Frustrating spins 2 on a bow tie

All 5 sites have spin s = 2. H = Σ J Sᵢ·Sⱼ over 6 bonds:
J = 1 on 1–3, 1–4, 1–5, 2–3
J = x on 1–2, 4–5
As x rises from 0, bound the first point x* at which the ground state's total spin changes.

Bounds are rounded outwards (lower ones down, upper ones up), and the intercepts and slopes of the states' lines are rounded up. Percentages come from the printed bounds.

Write H = A + xB. For x ≤ 0, Lieb–Mattis applies to the sublattices {1,2} and {3,4,5}, of spins 2×2 = 4 and 3×2 = 6, so S = 2. Let E be the lowest energy with S = 2, and F that of the other 10 sectors. Certified diagonalization (<0.1 s) gives, at x = 0:
S | multiplets | energy ≥ | slope ⟨B⟩ ≤
0 | 16 | −15.222 | 0.843
1 | 45 | −17.155 | 3.811
2 | 65 | −19.109 | 7.786
3 | 70 | −18.174 | 6.838
4 | 64 | −16.653 | 5.789
5 | 51 | −14.298 | 4.779
The 5 sectors left out have energy ≥ −10.878.

Split B into solvable pieces:
  S₁·S₂ ≥ −2×(2 + 1) = −6
  S₄·S₅ ≥ −2×(2 + 1) = −6
So B ≥ −6 − 6 = −12. By Weyl, F ≥ −18.174 − 12x while E's state at x = 0 gives E ≤ −19.108 + 7.786x, so x* ≥ 0.934/19.786 ≥ 0.0472.

E and F are concave, so they lie above their chords and below their states' lines ⟨A⟩ + x⟨B⟩. The spin holds while one of E's lines is under F's chords, and has changed once one of F's lines is under E's chords. A coarse scan first finds the spin changed at x = 0.5, so start there.
x = 0.5: E ≥ −15.274 with line −19.016 + 7.486x, and F ≥ −15.303 (S = 1) with line −17.067 + 3.531x.
  −19.016 + 7.486x minus F's chord is −0.842 at 0 and 0.03 at 0.5, so x* ≥ 0.5×0.842/0.872 ≥ 0.482.
  −17.067 + 3.531x minus E's chord is 2.042 at 0 and −0.0275 at 0.5, so x* ≤ 0.5×2.042/2.0695 ≤ 0.494.
x = 0.49: E ≥ −15.3486 with line −19.0221 + 7.4971x, and F ≥ −15.3382 (S = 1) with line −17.0735 + 3.5416x.
  [0, 0.49] is safe: at worst, at 0.49, −15.348 < −15.339.
  −19.0221 + 7.4971x minus F's chord is −0.010321 at 0.49 and 0.02945 at 0.5, so x* ≥ 0.49 + 0.01×0.010321/0.039771 ≥ 0.4925.
  −17.0735 + 3.5416x minus E's chord is 0.010484 at 0.49 and −0.0287 at 0.5, so x* ≤ 0.49 + 0.01×0.010484/0.039184 ≤ 0.4927.

So 0.4925 ≤ x* ≤ 0.4927. The width is 0.041% of the lower end, and Weyl's bound reached 9.6% of that end. To first order in x, S = 1 would cross at (−17.155 + 19.109)/(7.786 − 3.811) ≈ 0.492. Classical spins start to cant near 0.500. Further diagonalization finds a ground state with S = 1 at x = 0.494 and 0.5; S = 0, 1 or 2 (tied to rounding) at x = 1; S = 1 at x = 1.5 and 2; S = 1 or 2 (tied to rounding) at x = 3; S = 2 at x = 5 and 10.